A quantum dot of twelve unit cubes in three layers

Layer 1:
· A B
C D E
F · ·

Layer 2:
· · ·
G H ·
I · ·

Layer 3:
J · ·
K L ·
· · ·

Layers are stacked along z, with x to the right and y up the page. Bound the lowest eigenvalue λ of the continuum −∇² in the union of A to L, with ψ = 0 on its surface. Which shared faces matter most to the lower bound?

Bounds are rounded outwards (lower ones down, upper ones up). Gaps and losses come from the printed bounds.

Enlarging the dot lowers λ, so the enclosing 3×3×3 box gives λ ≥ π²(1/9 + 1/9 + 1/9) ≥ 3.289. The ball of the same volume 12, with a radius just under 1.4203, lies lower too (Faber–Krahn), so λ ≥ π²/1.4203² ≥ 4.892. Along a wall-to-wall chord of length ℓ, the kinetic energy is at least π²/ℓ² per unit probability. Summed over the axis-parallel chords through a point, 1/ℓ² is 1/9 + 1/9 + 1/4 = 17/36 in C and D; 1/9 + 1/4 + 1/4 = 11/18 in G and K; 1/9 + 1/4 + 1 = 49/36 in E, H and L; 1/4 + 1/4 + 1 = 3/2 in A, B, F and I; 1/4 + 1 + 1 = 9/4 in J. So λ ≥ 17π²/36 ≥ 4.660.

A plane section, which costs at least its own lowest level (certified separately), can replace two of the chords. Each cube then pays for its section and for the chord normal to it.

normal | sections and their lower bounds | a cheapest cube | λ ≥
x | CFGIJK 4.66; ADHL 9.35; BE 12.33 | C: 4.66 + π²/9 | 5.75
y | CDEGHKL 3.47; AB, FI 12.33; J 19.73 | C: 3.47 + π²/4 | 5.93
z | ABCDEF 4.66; GHI, JKL 9.58 | C: 4.66 + π²/9 | 5.75

The inscribed 2×1×3 box CDGHKL gives λ ≤ 49π²/36 ≤ 13.44. A better trial state mixes the normalized ground states of four boxes, each extended by zero: u₁ on CDGHKL (2×1×3, level 13.44), u₂ on ABDE (2×2×1, level 14.81), u₃ on CFGI (1×2×2, level 14.81) and u₄ on JK (1×2×1, level 22.21). Where they overlap, (∫uᵢuⱼ, ∫∇uᵢ·∇uⱼ) is (0.0684, 0.0751) for u₁u₂; (0.291, 1.77) for u₁u₃; (0.129, 0.779) for u₁u₄. These are rounded to the safe side, and ψ = 10u₁ + 3u₂ + 6u₃ + u₄ has ∫ψ² ≥ 187.604 and ∫|∇ψ|² ≤ 2265.146, so λ ≤ 12.08.

Hersch's method gives each shared face its own number p, and adds p∫ψ² over that face to the energy on one side and −p∫ψ² on the other, which changes nothing in total. Each cube then separates into intervals with these Robin coefficients at their ends (∞ at walls), and λ is at least the lowest cube's level. The table gives each interval's two coefficients and its ground state, with rounded constants and coordinates measured within the cube, and adds up the exact levels, each rounded down.

cube | x ends: ground state | y | z | level ≥
A | (∞, 1.5): sin(2.17x) | (−2.2, ∞): sinh(2.14(1−y)) | (∞, ∞): sin(πz) | 4.72 − 4.58 + 9.86 = 10.00
B | (−1.5, ∞): sinh(1.29(1−x)) | (−0.3, ∞): sin(1.35(1−y)) | (∞, ∞): sin(πz) | −1.66 + 1.82 + 9.86 = 10.02
C | (∞, 0.2): sin(1.69x) | (1.5, ∞): sin(2.17(1−y)) | (∞, −0.1): sin(1.50z) | 2.85 + 4.72 + 2.26 = 9.83
D | (−0.2, 1.8): sin(0.890(1−x) + 0.46) | (∞, 2.2): sin(2.33y) | (∞, 0.7): sin(1.92z) | 0.79 + 5.41 + 3.68 = 9.88
E | (−1.8, ∞): sinh(1.68(1−x)) | (∞, 0.3): sin(1.74y) | (∞, ∞): sin(πz) | −2.82 + 3.03 + 9.86 = 10.07
F | (∞, ∞): sin(πx) | (∞, −1.5): sinh(1.29y) | (∞, −0.4): sin(1.26z) | 9.86 − 1.66 + 1.59 = 9.79
G | (∞, 0.8): sin(1.96x) | (1.9, ∞): sin(2.27(1−y)) | (0.1, 1.1): cos(0.958z − 0.10) | 3.83 + 5.14 + 0.91 = 9.88
H | (−0.8, ∞): sin(0.759(1−x)) | (∞, ∞): sin(πy) | (−0.7, 0.9): sinh(0.635(1−z) + 0.88) | 0.57 + 9.86 − 0.41 = 10.02
I | (∞, ∞): sin(πx) | (∞, −1.9): sinh(1.80y) | (0.4, ∞): sin(1.79(1−z)) | 9.86 − 3.24 + 3.20 = 9.82
J | (∞, ∞): sin(πx) | (−3.1, ∞): sinh(3.09(1−y)) | (∞, ∞): sin(πz) | 9.86 − 9.54 + 9.86 = 10.18
K | (∞, 1.1): sin(2.06x) | (∞, 3.1): sin(2.47y) | (−1.1, ∞): sinh(0.553(1−z)) | 4.24 + 6.09 − 0.31 = 10.02
L | (−1.1, ∞): sinh(0.553(1−x)) | (∞, ∞): sin(πy) | (−0.9, ∞): sin(0.542(1−z)) | −0.31 + 9.86 + 0.29 = 9.84

Hence λ ≥ 9.79, set by F, which beats the planes' 5.93. Subdividing tightens this. Each row below uses the optimal p on its grid for the lower bound, and Rayleigh–Ritz with piecewise triquadratic functions for the upper one. Graded parts grow as 1:3:5 from both ends.

parts per side | numbers p | functions | lower | upper | gap/upper | time
1 | 15 | 31 | 9.91 | 11.42 | 13% | 10 ms
2 equal | 204 | 471 | 10.38 | 11.22 | 7.5% | 40 ms
4 equal | 1968 | 4879 | 10.73 | 11.13 | 3.6% | 0.5 s
4 graded | 1968 | 4879 | 10.83 | 11.11 | 2.5% | 0.4 s
6 graded | 7020 | 17831 | 10.94 | 11.09 | 1.4% | 3.2 s

The undivided cubes give 9.918 with optimal p. Here one face at a time is held at p = 0, a plain Neumann cut, and the others are re-optimized.

face | size of its best p | λ ≥ | loss
G–I | 1.86 | 9.043 | 0.875
A–D | 2.22 | 9.163 | 0.755
C–F | 1.51 | 9.521 | 0.397
G–H | 0.83 | 9.548 | 0.370
J–K | 3.15 | 9.615 | 0.303
D–H | 0.72 | 9.690 | 0.228
G–K | 1.13 | 9.692 | 0.226
D–E | 1.86 | 9.714 | 0.204
K–L | 1.07 | 9.844 | 0.074
A–B | 1.50 | 9.847 | 0.071
H–L | 0.91 | 9.873 | 0.045
C–D | 0.23 | 9.892 | 0.026
F–I | 0.34 | 9.906 | 0.012
C–G | 0.10 | 9.913 | 0.005

No other face costs more than the last row. The largest p, 3.15 at J–K, isn't the most needed: its two cubes hold 4.6% of the best trial state, and those of G–I hold 38%.